Sums of squares for a spin-½ chain with XZX, XX and ZZ terms

Each site n ∈ ℤ has a spin ½, with Pauli matrices Xₙ, Yₙ, Zₙ, and

H = Σₙ [XₙZₙ₊₁Xₙ₊₂ + 0.5 XₙXₙ₊₁ − ZₙZₙ₊₁].

Bound the ground-state energy per site, e, by writing H as a constant plus squares.

Bounds are rounded outwards (lower ones down, upper ones up), but values after ≈ are rounded to the nearest. Gaps come from the printed numbers.

Term by term, e ≥ −2.5. Anticommuting terms do better: (X₁Z₂X₃ + 0.5X₁X₂ − Z₂Z₃)² = 2.25, so e ≥ −1.5.

A square A†A has a nonnegative mean, and a Pauli string's lies in [−1, 1]. Write ≃ for equality once summed over translates.
A = 1 − 5Z₂Z₃ + 3Z₄Z₅ − 3iX₁Y₃ has A†A = 44 − 10Z₂Z₃ + 6Z₄Z₅ + 30X₁Z₂X₃ − 30Z₂Z₃Z₄Z₅ ≃ 44 − 4Z₁Z₂ + 30X₁Z₂X₃ − 30Z₁Z₂Z₃Z₄.
B = 8 − 3Z₁Z₂ + 3X₂X₃ − 3Z₃Z₄ + 5X₁Z₂X₃ has B†B = 116 − 48Z₁Z₂ + 48X₂X₃ − 48Z₃Z₄ + 80X₁Z₂X₃ + 18Z₁Z₂Z₃Z₄ ≃ 116 + 48X₁X₂ − 96Z₁Z₂ + 80X₁Z₂X₃ + 18Z₁Z₂Z₃Z₄.
The summand of H is then ≃ (1/164) A†A + (5/492) B†B − 178/123 + (1/82) X₁X₂ + (1/246) X₁Z₂X₃, so e ≥ −178/123 − 1/82 − 1/246 = −60/41 ≈ −1.4634.

A better choice:
C = 8 − 3Z₁Z₂ + 2X₂X₃ − 3Z₃Z₄ + 3X₁Z₂X₃ + 3X₂Z₃X₄ has C†C = 104 − 48Z₁Z₂ + 32X₂X₃ − 48Z₃Z₄ + 48X₁Z₂X₃ + 48X₂Z₃X₄ + 18X₁Y₂Y₃X₄ + 18Z₁Z₂Z₃Z₄ ≃ 104 + 32X₁X₂ − 96Z₁Z₂ + 96X₁Z₂X₃ + 18X₁Y₂Y₃X₄ + 18Z₁Z₂Z₃Z₄.
D = X₂Y₃ − 5iZ₂Z₃ + 3iZ₄Z₅ + 5X₁Y₃ − 3iX₁Z₂X₃ has D†D = 69 + 10X₁X₂ − 30Z₂Z₃ + 50X₁Z₂X₃ − 30Z₂Z₃Z₄Z₅ − 18X₁Z₂X₃Z₄Z₅ ≃ 69 + 10X₁X₂ − 30Z₁Z₂ + 50X₁Z₂X₃ − 30Z₁Z₂Z₃Z₄ − 18X₁Z₂X₃Z₄Z₅.
E = 4 + 6iX₂Y₃ − 5iY₂X₃ + Z₂Z₃ − 5Z₄Z₅ − 7X₁Z₂X₃ + 9X₂Z₃X₄ has E†E = 233 + 70X₁X₂ − 52Z₂Z₃ + 108X₃X₄ − 40Z₄Z₅ − 56X₁Z₂X₃ + 72X₂Z₃X₄ − 126X₁Y₂Y₃X₄ − 10Z₂Z₃Z₄Z₅ + 70X₁Z₂X₃Z₄Z₅ ≃ 233 + 178X₁X₂ − 92Z₁Z₂ + 16X₁Z₂X₃ − 126X₁Y₂Y₃X₄ − 10Z₁Z₂Z₃Z₄ + 70X₁Z₂X₃Z₄Z₅.
The summand of H is then ≃ 0.0079 C†C + 0.0044 D†D + 0.00113 E†E − 1.38849 + 0.00206 X₁X₂ − 0.00564 Z₁Z₂ + 0.00352 X₁Z₂X₃ + 0.00018 X₁Y₂Y₃X₄ + 0.0011 Z₁Z₂Z₃Z₄ + 0.0001 X₁Z₂X₃Z₄Z₅, so e ≥ −1.40109, after subtracting the sizes of the leftover strings.

Matrix-product states of bond dimension χ give e ≤ −1.167 (χ = 2), −1.205 (χ = 4), −1.211 (χ = 8), −1.212 (χ = 16) and −1.213 (χ = 32). From its unrounded means, the best has ⟨C†C⟩ = 8.26, ⟨D†D⟩ = 16.2 and ⟨E†E⟩ = 38. With their weights these contribute 0.065 + 0.071 + 0.043 = 0.179 to its excess of about 0.188 over −1.40109, and the leftover strings the rest. The best product state found has −1.110, which puts the correlation energy at about 0.103. Gaps to −1.213 below are fractions of that.

A semidefinite program finds the best squares built from all strings, of limited length, in a window of sites, with leftover terms of H bounded by their size:

most factors | most sites spanned | window | strings | e ≥ | gap | time
1 | 1 | 4 | 13 | −2.5 | 12× | 0.02 s
1 | 1 | 12 | 37 | −2.5 | 12× | 0.03 s
2 | 2 | 4 | 40 | −1.431 | 212% | 0.02 s
2 | 2 | 10 | 112 | −1.351 | 134% | 0.1 s
2 | 3 | 6 | 100 | −1.319 | 103% | 0.1 s
3 | 3 | 4 | 112 | −1.431 | 212% | 0.07 s
3 | 3 | 6 | 208 | −1.307 | 91% | 0.5 s
2 | 3 | 10 | 184 | −1.302 | 86% | 0.5 s
3 | 3 | 8 | 304 | −1.267 | 52% | 4 s
3 | 4 | 6 | 397 | −1.307 | 91% | 3 s

So −1.267 ≤ e ≤ −1.213. The lower bound comes from the row (3, 3, 8), by a separate certificate that is not printed. The row (2, 3, 10) falls from −1.302 to −1.325 when the squares may not use Xₙ anywhere, −1.314 without ZₙZₙ₊₁, −1.313 without ZₙXₙ₊₁, −1.313 without XₙZₙ₊₁, −1.312 without ZₙZₙ₊₂, −1.312 without Yₙ, −1.311 without YₙXₙ₊₂ and −1.311 without XₙYₙ₊₂. Other strings, which it uses no more than these, were not tested.

uncertified mean | best row's optimum | trial state
XₙZₙ₊₁Xₙ₊₂ | −0.569 | −0.659
XₙXₙ₊₁ | −0.244 | −0.255
ZₙZₙ₊₁ | 0.576 | 0.427
XₙYₙ₊₁Yₙ₊₂Xₙ₊₃ | 0.546 | 0.644
ZₙZₙ₊₁Zₙ₊₂Zₙ₊₃ | 0.513 | 0.281
XₙZₙ₊₁Xₙ₊₂Zₙ₊₃Zₙ₊₄ | −0.251 | −0.220